Umbrella motion of bromoalumane

Let x measure the pyramidal distortion at Al in bromoalumane (SMILES [AlH2][Br]), as mass-weighted distance from planarity along a relaxed path, in units of 0.73 √u Å. In cm⁻¹, on the whole line,

H = −31.6 d²/dx² + V, V = 2901x² − 36x⁴ + 7x⁶.

V was fitted to CCSD(T)/def2-TZVPP energies for |x| ≤ 1.3 (rms error 0.5 cm⁻¹); the rounded numbers define H. Bound the lowest even and odd levels, E₀ and E₁, and their difference δ. All claims are about this model, not about experiment.

Bounds, including derived ones and any figure marked "at most", are rounded outwards (lower ones down, upper ones up). Widths, ratios and the percentage come from the printed numbers.

V has a single minimum, at x = 0, with harmonic quantum 605.5. A tangent to V as a function of x² is an oscillator that lies under it:

V ≈ −0.053 + 2854.73x² + (0.008 + 7x²)(x² − 2.572)².

Dropping the last term gives E₀ ≥ 300.29, from −0.053 + √(31.6·2854.73). That falls short of the best upper bound below by 0.73% of the zero-point energy, 302.5. The tangent at x² = 2.58 gives E₁ ≥ 900.29, from −0.799 + 3√(31.6·2855.02).

Bazley and Fox keep part of what was dropped: R² ≥ RPR for any projector P. For that take

V = −216.302 + 2922.09x² + (15.8 + 7x²)(x² − 3.7)².

Its oscillator has states |n⟩ at −216.302 + 303.872(2n + 1), and R = x² − 3.7 has ⟨n|R|n⟩ = 0.05200(2n + 1) − 3.7 and ⟨n + 2|R|n⟩ = 0.05200√((n + 1)(n + 2)). The rest of V is 15.8R² + 7(xR)². With P on the first N states of a given parity (in the last square, on x times those), only finitely many levels move. For N = 1, R|0⟩ = −3.648|0⟩ + 0.07353|2⟩ and xR|1⟩ = −0.8081|0⟩ − 1.093|2⟩ + 0.05808|4⟩, so the even block is

[302.41, 1.94, −0.33; 1.94, 1311.50, −0.44; −0.33, −0.44, 2518.57],

with lowest eigenvalue at least 302.4; the first unmoved even level is 3734. The smaller of the two bounds E₀, and is already above the tangent bound. Upper ends in the table are Ritz values in the same N + 2 states.

N | E₀ | E₁ | δ | width/final δ | time
1 | [302.402, 302.494] | [906.67, 906.95] | [604.17, 604.55] | 0.00063 | 8 ms
2 | [302.49343859, 302.49343955] | [906.9493454, 906.9493470] | [604.45590, 604.45591] | 1.7×10⁻⁸ | 8 ms
3 | [302.493439457, 302.493439545] | [906.94934635, 906.94934692] | [604.45590, 604.45591] | 1.7×10⁻⁸ | 10 ms
4 | [302.493439544, 302.493439545] | [906.949346911, 906.949346913] | [604.45590, 604.45591] | 1.7×10⁻⁸ | 10 ms

The two brackets separate at N = 1. At N = 2 the lower bound on E₀ is off by at most 9.6×10⁻⁷ and the upper one by at most 6.0×10⁻⁹. The last row also gives E₂ in [1510.4014, 1510.4015] and E₃ in [2112.9668, 2112.9669]. So the fundamental of bromoalumane is 0.9983 times the harmonic one, and the next spacing, in [603.45205, 603.45216], is provably smaller than δ.

With the same V and other masses, and R chosen afresh for each:

change | kinetic coefficient | N | E₀ | δ | lower end/604.45590
D for H throughout | 17.6 | 4 | [225.801, 225.802] | [451.29, 451.30] | 0.747
T for H throughout | 13 | 4 | [194.081, 194.082] | [387.93, 387.94] | 0.642

Gaps and ratios use the printed bounds unless stated. Intermediate decimals and uncertified values are each rounded from full precision. The final bounds are the row N = 4, and the worked block is the row N = 1.